Ground state of a quantum tree with seven Dirichlet ends

The wires are AB, AC, BD, BE, EF, EG, FI, GH, HJ, HK, JM, KL, AO, FO, GO, JO, KO, LO, LO of length 1. On each, the Hamiltonian is −d²/dx². At an end marked O, ψ = 0. At the vertices A to M, ψ is continuous and its outgoing slopes add up to zero. Bound the lowest level λ₁.

Bounds are rounded outwards (lower ones down, upper ones up), and the tabulated energies are rounded up. Gaps come from the printed bounds.

The total length is 19, and cutting AC, BD, FI or JM would isolate a part from O, so rearrangement onto an interval with one free end gives λ₁ ≥ π²/1444 ≥ 0.00683.

The torsion function w solves −w″ = 1. Its vertex values, named after the vertices, obey Σ(own − neighbour's)/ℓ = Σℓ/2, summed over a vertex's wires, of lengths ℓ:

6A − 2B − 2C = 3
−2A + 6B − 2D − 2E = 3
−2A + 2C = 1
−2B + 2D = 1
−2B + 6E − 2F − 2G = 3
−2E + 6F − 2I = 3
−2E + 6G − 2H = 3
−2G + 6H − 2J − 2K = 3
−2F + 2I = 1
−2H + 6J − 2M = 3
−2H + 6K − 2L = 3
−2K + 6L = 3
−2J + 2M = 1

So (A, B, C, D, E, F, G, H, I, J, K, L, M) = (352, 492, 405, 545, 420, 316, 293, 300, 369, 256, 192, 117, 309)/106.

wire | ℓ | w, with x from the first end | maximum | ∫w | ∫w²
AB | 1 | 176/53 + 193x/106 − x²/2 | 4.642 at B | 4.064 | 16.67
AC | 1 | 176/53 + x − x²/2 | 3.821 at C | 3.654 | 13.37
BD | 1 | 246/53 + x − x²/2 | 5.142 at D | 4.975 | 24.77
BE | 1 | 246/53 − 19x/106 − x²/2 | 4.642 at B | 4.385 | 19.27
EF | 1 | 210/53 − 51x/106 − x²/2 | 3.962 at E | 3.555 | 12.72
EG | 1 | 210/53 − 37x/53 − x²/2 | 3.962 at E | 3.447 | 12.00
FI | 1 | 158/53 + x − x²/2 | 3.481 at I | 3.314 | 11.01
GH | 1 | 293/106 + 30x/53 − x²/2 | 2.924 at x = 30/53 | 2.881 | 8.30
HJ | 1 | 150/53 + 9x/106 − x²/2 | 2.834 at x = 9/106 | 2.706 | 7.34
HK | 1 | 150/53 − 55x/106 − x²/2 | 2.830 at H | 2.404 | 5.87
JM | 1 | 128/53 + x − x²/2 | 2.915 at M | 2.748 | 7.58
KL | 1 | 96/53 − 11x/53 − x²/2 | 1.811 at K | 1.541 | 2.42
AO | 1 | 176/53 − 299x/106 − x²/2 | 3.321 at A | 1.744 | 3.96
FO | 1 | 158/53 − 263x/106 − x²/2 | 2.981 at F | 1.574 | 3.22
GO | 1 | 293/106 − 120x/53 − x²/2 | 2.764 at G | 1.465 | 2.79
JO | 1 | 128/53 − 203x/106 − x²/2 | 2.415 at J | 1.291 | 2.15
KO | 1 | 96/53 − 139x/106 − x²/2 | 1.811 at K | 0.989 | 1.25
LO | 1 | 117/106 − 32x/53 − x²/2 | 1.104 at L | 0.635 | 0.51
LO | 1 | 117/106 − 32x/53 − x²/2 | 1.104 at L | 0.635 | 0.51

For a positive function, the least value of −w″/w is a lower bound (Barta), so λ₁ ≥ 1/max w ≥ 0.1944. As a trial state, w gives λ₁ ≤ ∫w/∫w² ≈ 48.01/155.7, at most 0.3084.

Grounding one more vertex (ψ = 0 there) gives a lowest level of at most λ₂. The new torsion function peaks at 2.964 for A, 2.710 for B, 4.073 for C, 2.878 for D, 2.547 for E, 4.116 for F, 91/22 for G, 85/18 for H, 4.659 for I, 4.980 for J, 5.013 for K, 5.111 for L and 5.065 for M. With E grounded it has A = 2, B = 2, C = 5/2, D = 5/2, F = 1, G = 103/86, H = 90/43, I = 3/2, J = 88/43, K = 66/43, L = 87/86, M = 219/86 and peaks at M, so Barta gives λ₂ ≥ 0.392.

With more digits, the energy of w is 48.0079/155.693 ≈ 0.30835, and its variance is 19/155.693 − 0.30835² ≈ 0.02696. Temple's bound is 0.30835 − 0.02696/(0.392 − 0.30835), which leaves nothing. Each further step solves −v″ = w and replaces w by v. The table gives its energy and variance, and Temple's bound both with λ₂ ≥ 0.392 and with λ₂ ≥ 0.544, which an exact count of levels proves.

step | upper | variance | lower, with 0.392 | with 0.544 | smaller gap/upper | time so far
1 | 0.3084 | 0.02696 | no bound | 0.1939 | 37% | <1 ms
2 | 0.28591 | 0.00184 | 0.2685 | 0.2787 | 2.5% | 3 ms
3 | 0.2814 | 0.00043 | 0.2775 | 0.2797 | 0.60% | 6 ms
4 | 0.2801932 | 0.00011 | 0.27920 | 0.27977 | 0.15% | 10 ms

With the bound on λ₂ at 1.94 times the last energy, this converges slowly. On a wire of length ℓ, a solution of energy k² is fixed by its end values, which allows an exact count. The number of levels below k² is Σ⌊kℓ/π⌋ plus the number of negative Gaussian pivots of the vertex matrix with diagonal Σ cot kℓ and off-diagonals −1/sin kℓ.

Here every kℓ is below π, so only the pivots count.

k | pivots, A to M | count
0.5289 | 5.13, 4.37, 0.812, 0.663, 2.43, 3.52, 2.78, 3.72, 0.182, 3.42, 2.56, 3.60, 0.0089 | 0
0.529 | 5.13, 4.37, 0.812, 0.663, 2.43, 3.52, 2.77, 3.72, 0.180, 3.41, 2.53, 3.58, −0.013 | 1

The count alone gives 0.27973 ≤ λ₁ ≤ 0.27985. The iteration's best lower bound is sharper, so in all 0.27977 ≤ λ₁ ≤ 0.27985.